A few dressed operators in place of all of T1 and T2: 10 electrons in 7 orbitals of formaldehyde oxide with its C–O2–O3 angle at 85°

Formaldehyde oxide (CH₂O₂, SMILES C=[O+][O-], with its heavy atoms numbered from the left), with its C–O2–O3 angle set to 85°. It lies in the xy plane. Bond lengths in Å: C–O2 1.25; C–H5 1.08. We keep 10 electrons in 7 localized RHF/def2-SVP orbitals, and freeze the other 14. Filled in the mean field: 1 = s(O3), 2 = σ(C–H5), 3 = πz(C–O2), 4 = p(O3), 5 = pz(O3). Empty: 6 = πz*(C–O2), 7 = σ*(C–H5).

H = Σ h_pq E_pq + ½ Σ (pq|rs)(E_pq E_rs − δ_qr E_ps), where E_pq = a_p†a_q + b_p†b_q, and a and b annihilate up and down electrons. Our bounds are for this finite model, defined by these rounded integrals, with h_pq = h_qp, (pq|rs) = (qp|rs) = (rs|pq) and all others zero. Repulsion integrals under 8 were replaced by their mean field. All energies are in millihartree.
h11 = −5479, h22 = −3513, h33 = −3991, h44 = −5025, h55 = −4998, h66 = −3476, h77 = −2706, h12 = 88, h14 = −82, h17 = −127, h24 = 122, h27 = −363, h35 = −132, h36 = 142, h47 = −273, h56 = −149
(11|11) = 805, (11|22) = 211, (11|33) = 321, (11|44) = 734, (11|55) = 732, (11|66) = 293, (11|77) = 237, (22|22) = 724, (22|33) = 347, (22|44) = 225, (22|55) = 220, (22|66) = 460, (22|77) = 644, (33|33) = 641, (33|44) = 344, (33|55) = 347, (33|66) = 503, (33|77) = 350, (44|44) = 772, (44|55) = 692, (44|66) = 311, (44|77) = 253, (55|55) = 765, (55|66) = 309, (55|77) = 244, (66|66) = 553, (66|77) = 454, (77|77) = 632
(14|14) = 140, (15|15) = 141, (23|23) = 9, (26|26) = 34, (27|27) = 152, (36|36) = 141, (45|45) = 38, (47|47) = 17, (56|56) = 10, (67|67) = 23
(11|12) = −17, (11|14) = 9, (11|17) = 29, (11|24) = −18, (11|27) = 34, (11|36) = −26, (11|47) = 76, (11|56) = 52, (22|12) = 16, (22|14) = 22, (22|24) = 18, (22|27) = 16, (22|35) = −15, (22|36) = 86, (22|47) = −41, (22|56) = −33, (33|14) = 14, (33|24) = −9, (33|27) = 66, (33|36) = −124, (33|56) = −11, (44|12) = −14, (44|17) = 23, (44|24) = −19, (44|27) = 37, (44|35) = 11, (44|36) = −29, (44|47) = 76, (44|56) = 44, (55|12) = −13, (55|17) = 26, (55|24) = −17, (55|27) = 36, (55|35) = 13, (55|36) = −33, (55|47) = 67, (55|56) = 52, (66|14) = 27, (66|24) = −8, (66|27) = 107, (66|36) = 26, (66|47) = −15, (66|56) = −27, (77|12) = 13, (77|14) = 27, (77|24) = 13, (77|35) = −13, (77|36) = 80, (77|47) = −38, (77|56) = −28
(14|17) = 21, (14|36) = 13, (15|16) = 17, (23|26) = 17, (23|67) = 12, (24|27) = −15, (26|37) = 11, (26|67) = 24, (27|36) = 30, (27|47) = 8, (27|56) = −9, (35|36) = −11, (36|47) = −12, (36|56) = −12, (37|67) = 11, (47|56) = 9

Can we bound the energy E of the lowest singlet to within 0.1 with a few well-chosen sums of cubic operators? The variational 2-RDM (two-electron reduced density matrix) lower bound, or bootstrap, is a semidefinite program. Its unknowns are the one- and two-body moments (expectation values), and it minimizes ⟨H⟩ under conditions that the true state meets. The moments that it finds, the minimizer, need not be those of any state. They can be taken real, and averaged over spin rotations and the changes of orbitals' signs that leave H unchanged. We start with the sum rules ⟨N⟩ = 10, ⟨E_pq N⟩ = 10⟨E_pq⟩ and ⟨S²⟩ = 0, and with ⟨O†O⟩ ≥ 0 for every O that removes two electrons (the P condition), adds two (Q) or moves one (G). The three-index conditions T1 and T2 are large, so we impose them only on a few chosen operators, such as eigenvectors of their matrices at the current minimizer. Each can give a separate inequality, or a row of a small matrix, which covers their combinations too. At each step we try further conditions, shortlist them by their results, and from that list keep the cheapest that meets the target, or else the cheapest that gains at least nine tenths as much as the best.

For orbital 1, say, α1 = a1†a1, β1 = b1†b1, α1′ = 1 − α1, n1 = E11, m1 = 2 − n1, S1 is its spin, and z1 projects on zero occupation. A configuration lists the number of electrons in each orbital. The upper bound comes from a trial state, here the lowest singlet eigenvector, at −26312.721. Its main configurations, with their weights rounded down, are 2222200 94.0%, 2202220 3.0%, 2212210 0.82%, 2022202 0.63%, 2212120 0.58%, 2222110 0.49%. Numbers are computed in floating point unless they are called proved. Proved bounds are rounded outwards. Unproved energies and gains can be off by 1 in their last digit, as we round them so that they add up. Working uses the printed numbers, an expectation value given without working uses the unrounded moments, and a 0 may be a small number rounded.

Step 1. P, Q and G give −26314.704, which leaves a gap of 1.983. We show a few of the moments, rounded, in units of 10⁻⁴. We mostly pick ones that differ a lot from the trial state's, or that a test below depends on.
moment | meaning | trial state | minimizer
z2 | σ(C–H5) empty | 72 | 84
m2m3 | holes in σ(C–H5) times holes in πz(C–O2) | 27 | 94
m2n6 | holes in σ(C–H5) times electrons in πz*(C–O2) | 51 | 123
n6n7 | electrons in πz*(C–O2) times electrons in σ*(C–H5) | 40 | 127
E72² | a pair from σ(C–H5) to σ*(C–H5) | −1631 | −1735
E32E76 | electrons from σ(C–H5) to πz(C–O2) and from πz*(C–O2) to σ*(C–H5) | −192 | −282
E62E73 | electrons from σ(C–H5) to πz*(C–O2) and from πz(C–O2) to σ*(C–H5) | −200 | −430
Against the trial state, the minimizer changes the terms of H that move no electrons by +2.99. Among the others, it saves most on moving a pair from σ(C–H5) to σ*(C–H5) (−1.59), then two electrons from σ(C–H5) and πz(C–O2) to πz*(C–O2) and σ*(C–H5) (−0.87), then a pair from πz(C–O2) to πz*(C–O2) (−0.73).
With K = n6 + n7 electrons excited, ⟨K(K − 1)⟩/⟨K⟩ would be 1 for double excitations alone. It is 0.91 in the trial state and 1.07 in the minimizer, whose excitations come in larger bunches.

Erdahl's T1 condition is ⟨O†O + OO†⟩ ≥ 0 for any sum O of products of three annihilators. The three-body terms cancel. T2 is like T1, but for products of a creator followed by two annihilators.
We count one eigenvector for each spin multiplet, and mark the quartets with a star. T1's lowest eigenvalues are −25, −23, −20, −19, −16, −14, −14, −10, −3.0, −2.8, −1.7. T2's lowest eigenvalues are −44, −41, −40, −40, −37, −37, −36, −34, −28, −27, −27. The lowest eigenvector of T2 begins 0.38 a6†a7b6 − 0.31 a3†b6a2 + 0.30 a6†a7b3 − 0.28 a3†b3a2 − 0.27 b3†b6b2. These terms carry 48% of its weight, and on their own give ⟨O†O + OO†⟩ = 91, so the small terms are what makes it negative.

To find the numbered tests, we scan thousands of simple three-index inequalities at the minimizer, and pick a few that it breaks, favouring short ones with a large estimated gain.

(1) This tests the amplitude for moving two electrons from σ(C–H5) and πz*(C–O2) to πz(C–O2) and σ*(C–H5) with the T2 operators u = b2†a2a7 and v = b3†a2a6, writing (u,v) for ⟨u†v + vu†⟩.
(u,u) = ⟨α2β2′α7 + α2′β2α7′⟩ = ⟨α2′ − α2′β2′ − α2′α7 + β2′α7⟩ = 88 − 84 − 87 + 84 = 1
(v,v) = ⟨α2β3′α6 + α2′β3α6′⟩ = ⟨α2′ − α2′β3′ − α2′α6 + β3′α6⟩ = 88 − 25 − 28 + 351 = 386
(u,v) = ⟨−a7†b3†b2a6⟩ = 67
For O = 6u − v, (O,O) = 36(1) + 386 − 12(67) = −382, which is impossible. The trial state gives 105. Mixing in 382/487 ≈ 78% of the trial state would repair it, so alone it can close at most that much of the gap.

T2′ extends T2 by letting each of its two squares add its own single annihilators, on any of the same orbitals, to O. Three sets in braces give the orbitals for each of O's three factors. Eigenvectors halfway to the trial state are taken at the mean of its moments and the minimizer's. Hastings's perturbative operators are [T, a_p] for empty p and [T†, a_p] for filled p, where T = ½ Σ (pi|qj) E_pi E_qj/(ε_i + ε_j − ε_p − ε_q), over filled i, j and empty p, q, has the double excitations of first-order perturbation theory, and ε is the diagonal of the Fock matrix.
A condition's cost is its number of Lagrange multipliers: one for an equation or inequality, and r(r + 1)/2 for each spin block with r rows, which makes 3724 for P, Q and G. Its gain is the rise in the bound when we add it and solve again.
To search for good orbitals for a type of condition, we estimate the gains of many choices, solve with up to three of the most promising, and list the best. Other candidates may just take the orbitals of a numbered test. In all we solve with 14 conditions, and list 12.
condition | cost | gain
lowest T1 eigenvector | 1 | 0.699
lowest T2 eigenvector | 1 | 0.671
(1) alone | 1 | 0.491
9 lowest T1 eigenvectors as separate inequalities | 9 | 0.876
9 lowest T2 eigenvectors as separate inequalities | 9 | 0.963
9 lowest T1 eigenvectors as one matrix | 45 | 1.163
9 lowest T2 eigenvectors as one matrix | 45 | 1.091
9 lowest T2 eigenvectors halfway to the trial state as one matrix | 45 | 1.352
13 lowest T1 eigenvectors as one matrix | 91 | 1.290
T2′ on the perturbative operators | 210 | 0.250
T2′ on the commutators [H, a_p] | 231 | 0.000
T2 on {2,3,5,6}†{7}{2,3,7} | 246 | 0.841
We keep the 9 lowest T2 eigenvectors halfway to the trial state as one matrix, and the gap falls to 0.631.

Step 2. The unit is now 10⁻⁵.
moment | meaning | trial state | minimizer
m2n6 | holes in σ(C–H5) times electrons in πz*(C–O2) | 508 | 855
m2n7 | holes in σ(C–H5) times electrons in σ*(C–H5) | 2896 | 3063
m4n7 | holes in p(O3) times electrons in σ*(C–H5) | 107 | 237
n6n7 | electrons in πz*(C–O2) times electrons in σ*(C–H5) | 399 | 853
E72E63 | electrons from σ(C–H5) to σ*(C–H5) and from πz(C–O2) to πz*(C–O2) | −5068 | −5642

T1's lowest eigenvalues are −103, −90, −79, −59, −47, −30, −15, −6.6, −5.4, −1.8, −0.3. T2's lowest eigenvalues are −160, −145, −135, −129, −118, −115, −111, −94, −91, −90*, −87. The lowest eigenvector of T2 begins 0.45 b7†b7b2 + 0.41 a7†a7b2 + 0.31 a4†b2a2 − 0.24 a6†a6b2 − 0.23 b6†b6b2. These terms carry 58% of its weight, and on their own give ⟨O†O + OO†⟩ = 1417.

(2) This tests the amplitude for moving a pair from σ(C–H5) to πz(C–O2) with the T1 operators u = a2b2a7, v = a2a4b7 and w = a3b3a7.
(u,u) = ⟨α2β2α7 + α2′β2′α7′⟩ = ⟨α7 + α2′β2′ − α2′α7 − β2′α7⟩ = 825 + 722 − 782 − 750 = 15
(v,v) = ⟨α2α4β7 + α2′α4′β7′⟩ = ⟨β7 + α2′α4′ − α2′β7 − α4′β7⟩ = 825 + 37 − 750 − 43 = 69
(w,w) = ⟨α3β3α7 + α3′β3′α7′⟩ = ⟨α7 + α3′β3′ − α3′α7 − β3′α7⟩ = 825 + 3062 − 99 − 129 = 3659
(u,v) = ⟨−a4†b7†b2a7⟩ = 35
(u,w) = ⟨a3†b3†b2a2⟩ = 329
(v,w) = 0
For O = 13u − 5v − w, (O,O) = 169(15) + 25(69) + 3659 − 130(35) − 26(329) + 10(0) = −5185, which is impossible. The trial state gives 5685. So alone it can close at most 5185/10870 ≈ 48% of the gap.

We solve with 11 conditions, and list 10.
condition | cost | gain
(2) alone | 1 | 0.032
9 lowest T1 eigenvectors as separate inequalities | 9 | 0.192
9 lowest T2 eigenvectors as separate inequalities | 9 | 0.205
11 lowest T1 eigenvectors as separate inequalities | 11 | 0.192
7 lowest T1 eigenvectors halfway to the trial state as one matrix | 28 | 0.239
9 lowest T2 eigenvectors halfway to the trial state as one matrix | 37 | 0.279
9 lowest T1 eigenvectors as one matrix | 45 | 0.211
9 lowest T2 eigenvectors as one matrix | 45 | 0.227
T1 on {7}{2,3,4}{2,3,4,5} | 141 | 0.126
9 lowest T2 eigenvectors in one matrix with those kept | 171 | 0.263
We keep the 9 lowest T2 eigenvectors halfway to the trial state as one matrix, and the gap falls to 0.352.

Step 3. The unit is now 10⁻⁴.
moment | meaning | trial state | minimizer
n6 | electrons in πz*(C–O2) | 908 | 926
S2·S3 | spin correlation of σ(C–H5) and πz(C–O2) | −10 | −6
S6·S7 | spin correlation of πz*(C–O2) and σ*(C–H5) | −11 | −7
E63² | a pair from πz(C–O2) to πz*(C–O2) | −3393 | −3430
E72² | a pair from σ(C–H5) to σ*(C–H5) | −1631 | −1649

T1's lowest eigenvalues are −3.1, −2.8, −2.4, −1.9, −1.8, −1.2, −0.6, −0.3, −0.1. T2's lowest eigenvalues are −5.6, −4.7, −4.7, −4.6, −4.4, −4.1, −4.0, −4.0, −3.9, −3.8, −3.6. The lowest eigenvector of T2 begins 0.42 a3†b3a2 − 0.31 a6†a7b6 − 0.28 a3†a3b2 + 0.26 a7†a7b2 − 0.24 a2†b2a2. These terms carry 48% of its weight, and on their own give ⟨O†O + OO†⟩ = 61.

condition | cost | gain
lowest T1 eigenvector | 1 | 0.035
9 lowest T1 eigenvectors as separate inequalities | 9 | 0.078
9 lowest T2 eigenvectors as separate inequalities | 9 | 0.096
9 lowest T1 eigenvectors as one matrix | 45 | 0.092
9 lowest T2 eigenvectors as one matrix | 45 | 0.112
9 lowest T2 eigenvectors halfway to the trial state as one matrix | 45 | 0.163
9 lowest T2 eigenvectors in one matrix with those kept | 352 | 0.178
We keep the 9 lowest T2 eigenvectors halfway to the trial state as one matrix, and the gap falls to 0.189.

Step 4. The unit is now 10⁻⁵.
moment | meaning | trial state | minimizer
m3 | holes in πz(C–O2) | 7686 | 7589
n6 | electrons in πz*(C–O2) | 9084 | 8958
S3·S6 | spin correlation of πz(C–O2) and πz*(C–O2) | −677 | −637
E72² | a pair from σ(C–H5) to σ*(C–H5) | −16306 | −16375
E62E73 | electrons from σ(C–H5) to πz*(C–O2) and from πz(C–O2) to σ*(C–H5) | −2001 | −2205
Against the trial state, the minimizer changes the terms of H that move no electrons by −0.341. Among the others, it saves most on moving a pair from σ(C–H5) to σ*(C–H5) (−0.104), then two electrons from σ(C–H5) and πz(C–O2) to πz*(C–O2) and σ*(C–H5) (−0.093), then a pair from p(O3) to σ*(C–H5) (−0.062).

T1's lowest eigenvalues are −12, −11, −7.9, −7.5, −6.3, −1.9. T2's lowest eigenvalues are −27, −24, −19, −18, −18, −17, −15, −14, −13*, −13, −12. The lowest eigenvector of T2 begins 0.43 a3†a6b3 − 0.36 a3†b3a3 − 0.35 a3†b6a3 − 0.25 a6†a6b3 − 0.23 a3†b6a6. These terms carry 55% of its weight, and on their own give ⟨O†O + OO†⟩ = 25589.

condition | cost | gain
6 lowest T1 eigenvectors as separate inequalities | 6 | 0.022
9 lowest T2 eigenvectors as separate inequalities | 9 | 0.036
5 lowest T1 eigenvectors halfway to the trial state as one matrix | 15 | 0.027
6 lowest T1 eigenvectors as one matrix | 21 | 0.024
9 lowest T2 eigenvectors as one matrix | 37 | 0.041
9 lowest T2 eigenvectors halfway to the trial state as one matrix | 37 | 0.059
9 lowest T2 eigenvectors in one matrix with those kept | 598 | 0.086
We keep the 9 lowest T2 eigenvectors in one matrix with those kept, and the gap falls to 0.103.

Step 5.
moment | meaning | trial state | minimizer
m3 | holes in πz(C–O2) | 7686 | 7815
n6 | electrons in πz*(C–O2) | 9084 | 9300
S5·S6 | spin correlation of pz(O3) and πz*(C–O2) | −417 | −455
E63 | an electron from πz(C–O2) to πz*(C–O2) | 9689 | 9979
E63² | a pair from πz(C–O2) to πz*(C–O2) | −33932 | −34090

T1's lowest eigenvalues are −3.8, −2.9, −2.9, −1.0. T2's lowest eigenvalues are −8.6, −7.2, −6.5, −6.2, −5.8, −5.5, −5.0, −4.7, −4.7*, −4.6, −4.0*. The lowest eigenvector of T2 begins 0.38 b4†b6b3 − 0.29 a2†a6b3 + 0.23 a6†b6a2 − 0.21 a6†a7b6 − 0.20 a2†a4b2. These terms carry 37% of its weight, and on their own give ⟨O†O + OO†⟩ = 115.

condition | cost | gain
lowest T1 eigenvector | 1 | 0.004
4 lowest T1 eigenvectors as separate inequalities | 4 | 0.007
9 lowest T2 eigenvectors as separate inequalities | 9 | 0.017
4 lowest T1 eigenvectors as one matrix | 10 | 0.008
9 lowest T2 eigenvectors as one matrix | 37 | 0.020
9 lowest T2 eigenvectors halfway to the trial state as one matrix | 37 | 0.029
T1 on {4}{2,7}{1,2,4,7} | 61 | 0.001
9 lowest T2 eigenvectors in one matrix with those kept | 909 | 0.034
We keep the lowest T1 eigenvector, and the gap falls to 0.099.

These five additions cost 726, and meet the target. Leaving out each addition in turn would lose 0.000, 0.000, 0.000, 0.086 and 0.004. So step 1's addition, the costliest that the target can spare, could now be dropped, which would save 45 and leave a gap of 0.099. For comparison, P, Q and G would leave 0.223 with all of T1 at a cost of 6958, or 0.006 with all of T2′ at a cost of 74781.

For the conditions that we kept, the Lagrange multipliers write H as a constant plus terms with nonnegative expectation values (a sum-of-squares certificate, too long to print). Rounding them and the trial state, checking in exact arithmetic and rounding the result outwards proves −26312.821 ≤ E ≤ −26312.721.
Evaluating the certificate in the trial state shows where the remaining gap is, rounded so as to add up: 0.006 in P, 0.018 in Q, 0.029 in G, 0.044 in step 4's addition and 0.002 in step 5's addition. The other conditions have under 0.001 each.